10 + 6 unequal charges on the sphere S² with the long-range repulsion −r

16 classical particles lie on the unit sphere in ℝ³: 10 of kind A with charge q = 1 and 6 of kind B with charge q = 4. A pair at chord distance r has the energy qq′ times −r. Enclose the lowest total energy E₀.

Bounds are rounded outwards (lower ones down, upper ones up). Unless stated otherwise, gaps come from the printed bounds, and shares of the gap are rounded so that they add up.

With t = x·y = 1 − r²/2, two unit charges have f(t) = −(2 − 2t)^(1/2). The zonal polynomials of S² are P₁ = t, P₂ = (3t² − 1)/2, P₃ = (5t³ − 3t)/2, P₄ = (35t⁴ − 30t² + 3)/8, … By the addition theorem, Σ_ij z_i z_j P_k(t_ij) ≥ 0 for any weights z.

First take z = q. Then any h = Σ c_k P_k ≤ f with c₁, c₂, … ≥ 0 gives E₀ ≥ [1156c₀ − 106h(1)]/2, as Σq = 34 and Σq² = 106. That is the Delsarte–Yudin problem for M = 578/53 ≈ 10.906 equal particles. If their low multipoles vanished, a particle's partners would have Σ t^j = M⟨t^j⟩ − 1, with the uniform average ⟨t^j⟩, that is −1, 2.6352, −1, 1.1811, −1, … The best h of degree m touches f at the nodes t of their Gauss or Radau rule, with weights w, and proves 53 Σ w f. The table uses the unrounded t and w.
m | t (w) | f(t) | lower bound
1 | −0.101 (9.91) | −1.484 | −779.1
2 | −1 (2.38), 0.184 (7.52) | −2.000, −1.278 | −762.01
3 | −0.653 (4.52), 0.363 (5.38) | −1.818, −1.129 | −757.91
4 | −1 (0.79), −0.494 (4.33), 0.405 (4.78) | −2.000, −1.729, −1.091 | −757.46

A single h touches f at the same t for all pairs, whatever their charges. Instead give pairs of the kinds a and b their own h_ab = c_ab + Σ G_k[a, b] P_k ≤ f. If the matrices G_k are positive semidefinite, each multipole term T_k = ½ Σ_ij q_i q_j G_k[a_i, a_j] P_k(t_ij) is nonnegative, and E is a constant plus Σ_pairs qq′(f − h_ab) + Σ T_k. A certificate of degree 4, checked in interval arithmetic, is
h_AA = −1.34231 + 0.7875 P₁ + 0.1712 P₂ + 0.0687 P₃ + 0.0273 P₄
h_AB = −1.34501 + 0.7694 P₁ + 0.148 P₂ + 0.0429 P₃ + 0.0093 P₄
h_BB = −1.35189 + 0.7518 P₁ + 0.128 P₂ + 0.0279 P₃ + 0.0032 P₄
The G_k pass an exact positivity test, with determinants 6.6×10⁻⁵, 9.6×10⁻⁶, 7.6×10⁻⁵, 8.7×10⁻⁷. The constant is qq′c_ab for each pair, less ½q² Σ_k G_k[a, a] for each particle:
E₀ ≥ 45 × (−1.34231) + 240 × (−1.34501) + 240 × (−1.35189) − 5 × 1.0547 − 48 × 0.9109 = −756.65665.

Semidefinite programs give the best certificates. The middle columns are the dual optimum's nearest shell with at least 0.05 partners, as t (partners), and are uncertified.
degree | A around A | A around B | B around B | lower bound | seconds
1 | 0.04 (9) | −0.059 (10) | −0.169 (5) | −778.7 | 0.05
2 | 0.387 (7.84) | 0.24 (7.07) | 0.073 (4.02) | −761.55 | 0.07
4 | 0.742 (4.54) | 0.45 (4.34) | 0.207 (3.18) | −756.622 | 0.1
5 | 0.781 (3.98) | 0.466 (3.99) | 0.201 (3.33) | −756.466 | 0.1
6 | 0.794 (3.74) | 0.495 (3.43) | 0.214 (3.28) | −756.341 | 0.2
10 | 0.817 (3.54) | 0.509 (2.53) | 0.234 (3.37) | −756.2628 | 0.3
18 | 0.818 (3.51) | 0.509 (2.54) | 0.234 (3.37) | −756.2625 | 0.7

The best of 800 numerical descents (point group C2) has its nearest pairs in these ranges (up to four in a row).
pairs | t (partners) | energy of all such pairs
A around A | 0.85 to 0.76 (3), 0.51 to 0.5 (0.8), 0.41 to 0.38 (1), 0.31 (0.4) | −51.53721
A around B | 0.55 to 0.44 (3), 0.14 to 0.03 (1.33), −0.03 to −0.04 (0.67), −0.14 (0.33) | −350.84215
B around B | 0.25 to 0.22 (3), −0.43 (0.67), −0.74 (0.33), −0.82 to −0.83 (1) | −353.83509
So −756.2625 ≤ E₀ ≤ −756.2144. Relative to the correlation energy (the 56.21 saved over random positions), the gap is 2.2% with a single h of degree 4, and with matrices 40% at degree 1, 9.5% at 2, 0.73% at 4, 0.45% at 5, 0.23% at 6, 0.086% at 10 and 0.086% at 18.

From unrounded values, the last gap comes from f − h on AA pairs (24%), T₃ (14%), f − h on BB pairs (12%), f − h on AB pairs (11%) and other terms, each no larger (39% in all). In the degree-18 certificate, the top eigenvectors of G₁, G₂, …, times the charges, weight a B 3.89, 3.35, 2.36, 1.06, −0.16 times as much as an A, against the charge ratio 4.